Second-order bounds on the dipole moment μ_z of diazirine

Diazirine, CH₂N₂, has the SMILES C1N=N1, whose order numbers its heavy atoms. The conformer taken has these (x, y, z) in Å and their images under x → −x and y → −y: C1 (0, 0, 0.32), N2 (0, −0.61, −1.03), H on C1 (−0.93, 0, 0.87). Ĥ is the Coulomb Hamiltonian of 16 electrons (6 more are frozen) in 11 orbitals: 3a₁² 4a₁² 2b₂² 1b₁² 5a₁² 6a₁² 2b₁² 3b₂² of Hartree–Fock (RHF) in cc-pVDZ, and the lowest 3 of the 6 virtual combinations closest to the STO-3G space. Its rounded integrals define a finite-basis problem, not the continuum one. Energies are in Eh, with totals counted from E(RHF) = −147.847 Eh. The Fock levels are 3a₁ −1.476, 4a₁ −0.922 (43% on C1), 2b₂ −0.845, 1b₁ −0.683 (42% on C1), 5a₁ −0.661, 6a₁ −0.579, 2b₁ −0.488, 3b₂ −0.405 (42% on C1), 1a₂ 0.192, 4b₂ 0.376 (44% on C1) and 7a₁ 0.537 (58% on C1). Percentages are uncertified weights of orbitals on atoms and, below, of vectors in excitations i → a of the RHF determinant (only the largest are listed).

ψ is the lowest of 2361 ¹A₁ states (in C₂v), and A is the dipole moment μ_z, Σqz over all charges q, about the centre of nuclear charge (in D). Operators are projected on these states. Enclose ⟨A⟩ in ψ with a width quadratic in the error of the trial states φ: the normalized Møller–Plesset wavefunctions through a given order. A sharp floor under the second level may be used. Bounds are rounded outwards. Widths are taken from the printed bounds; other table entries, intermediate steps and diagnostics use unrounded values.

As exceptions, shares of the width and ratios quoted in the text come from the printed numbers. The bound s on the sine of φ's angle to ψ is rounded up.

The one-electron matrix of A has the rounded eigenvalues −6.51, −5.3, −3.92, −2.72, 0.91, 0.93, 2.45, 2.49, 2.6, 4.37, 4.48, and the frozen electrons add 2.62. Filling the unrounded ones from either end with 8 pairs gives A₋ = −20.8 ≤ A ≤ A₊ = 33.7. The second ¹A₁ level (51% 3b₂² → 1a₂²), rounded down, is β = 0.385. A verified Cholesky factorization of Ĥ − β plus a rank-one term proves that only ψ lies below it (this step needs the whole matrix, and is not timed below). Let E and a be the means in φ, r = (Ĥ − E)φ, σ = ‖r‖ and f = (A − a)φ. By Temple and Eckart, the sine of φ's angle to ψ is at most s = σ/√(σ² + (β − E)²).

For x ⊥ φ, subtracting [Ĥ, |x⟩⟨φ| − |φ⟩⟨x|] from A leaves ⟨A⟩ unchanged since ψ is an eigenstate (the hypervirial theorem). In φ, the mean becomes a′ = a − 2⟨r, x⟩ and the spread ρ = ‖f − Kx‖, where K is Ĥ − E projected off φ. Splitting ψ along and across φ then puts ⟨A⟩ between a′ ∓ 2sρ + s²(A∓ − a′ ∓ 2σ‖x‖), and solving Kx ≈ f removes the term linear in s.

Order 3 has E = −0.1096 and σ = 0.02630, so s = 0.02630/√(0.02630² + 0.4946²) < 0.0532. It has a = 1.742, ‖f‖ = 4.983 and ⟨r, f⟩ = 0.00359. On f, K has mean 0.76958 and root mean square 0.79686, so the best multiple is x = (0.76958/0.79686²) f = 1.21 f, with ρ = 4.983×√(1 − (0.76958/0.79686)²) ≈ 1.29. With x minimizing ρ among m vectors f, Kf, …:
m | ms | ρ | ‖x‖ | a′ | 2sρ | lower | upper
0 | – | 4.98 | 0 | 1.742 | 0.529 | 1.1 | 2.4
1 | 13 | 1.29 | 6.04 | 1.733 | 0.137 | 1.53 | 1.97
2 | 29 | 0.666 | 6.72 | 1.732 | 0.0707 | 1.59 | 1.90
4 | 47 | 0.232 | 7.13 | 1.734 | 0.0246 | 1.64 | 1.85
8 | 73 | 0.0148 | 7.22 | 1.734 | 0.00158 | 1.66 | 1.83
16 | 110 | 0.000195 | 7.22 | 1.734 | 2.07×10⁻⁵ | 1.66 | 1.83

At m = 8 the bounds are 1.734 − 0.00158 − 0.00282×(22.53 + 0.38) and 1.734 + 0.00158 + 0.00282×(31.97 + 0.38). The two terms in ρ are then 1.9% of the width, against 81% at m = 0. The last x is 71% 3b₂ → 4b₂ and 18% 5a₁ → 7a₁, and its largest contributions to a′ − a are 0.0077 (3b₂ → 4b₂), −0.0045 (5a₁ → 7a₁) and −0.0029 (2b₁² 3b₂ → 1a₂² 4b₂).

Diagonalization gives 1.733560, from which these errors are counted. Each row uses the first m within 15% of its best width, and the last column divides its width by 0.134, the distance from RHF's 1.868 to the uncertified true 1.734 (A₋ or A₊ marks a bound no better than that):
φ | dimension | σ | s | error of a | of the last a′ | width at m = 0 | m used | lower | upper | relative width
RHF | 1 | 0.395 | 0.716 | 0.13 | −0.0030 | 46 | 1 | −17 | 25 | 310
order 1 | 95 | 0.127 | 0.254 | 0.10 | −0.00048 | 8.9 | 4 | −0.1 | 4.2 | 32
order 2 | 1277 | 0.0564 | 0.114 | 0.028 | 0.0015 | 3.1 | 8 | 1.42 | 2.17 | 5.6
order 3 | 2361 | 0.0263 | 0.0532 | 0.0082 | 0.00043 | 1.3 | 8 | 1.66 | 1.83 | 1.3
order 4 | 2361 | 0.0122 | 0.0247 | 0.0036 | 0.00010 | 0.54 | 8 | 1.719 | 1.754 | 0.26
order 6 | 2361 | 0.00276 | 0.00559 | 0.0011 | 5.4×10⁻⁶ | 0.13 | 8 | 1.7327 | 1.7347 | 0.015
order 8 | 2361 | 0.000649 | 0.00132 | 0.00020 | 3.4×10⁻⁷ | 0.027 | 16 | 1.733521 | 1.733616 | 0.00071

From order 1 to order 8, s falls 190-fold, the plain width 330-fold and the corrected one 45000-fold. The RHF value, 1.8680226, is first excluded by order 3, and order 8 proves that correlation in this space lowers ⟨A⟩ by 0.134406 to 0.134502 D. ⟨A⟩ is positive, as order 2 is the first to prove. Of the uncertified shift, −0.134, changes of occupation (chiefly 2b₁ −0.060, 3b₂ −0.044, 1a₂ +0.090, 4b₂ +0.057 and 7a₁ +0.024) supply 0.211. The other −0.345 is off-diagonal, A_pq times the density matrix, with its largest terms from 1b₁–2b₁ (2×3.78×(−0.0358) ≈ −0.27), 4a₁–5a₁ (2×3.80×(−0.00935) ≈ −0.071) and 3b₂–4b₂ (2×3.17×(−0.00940) ≈ −0.060).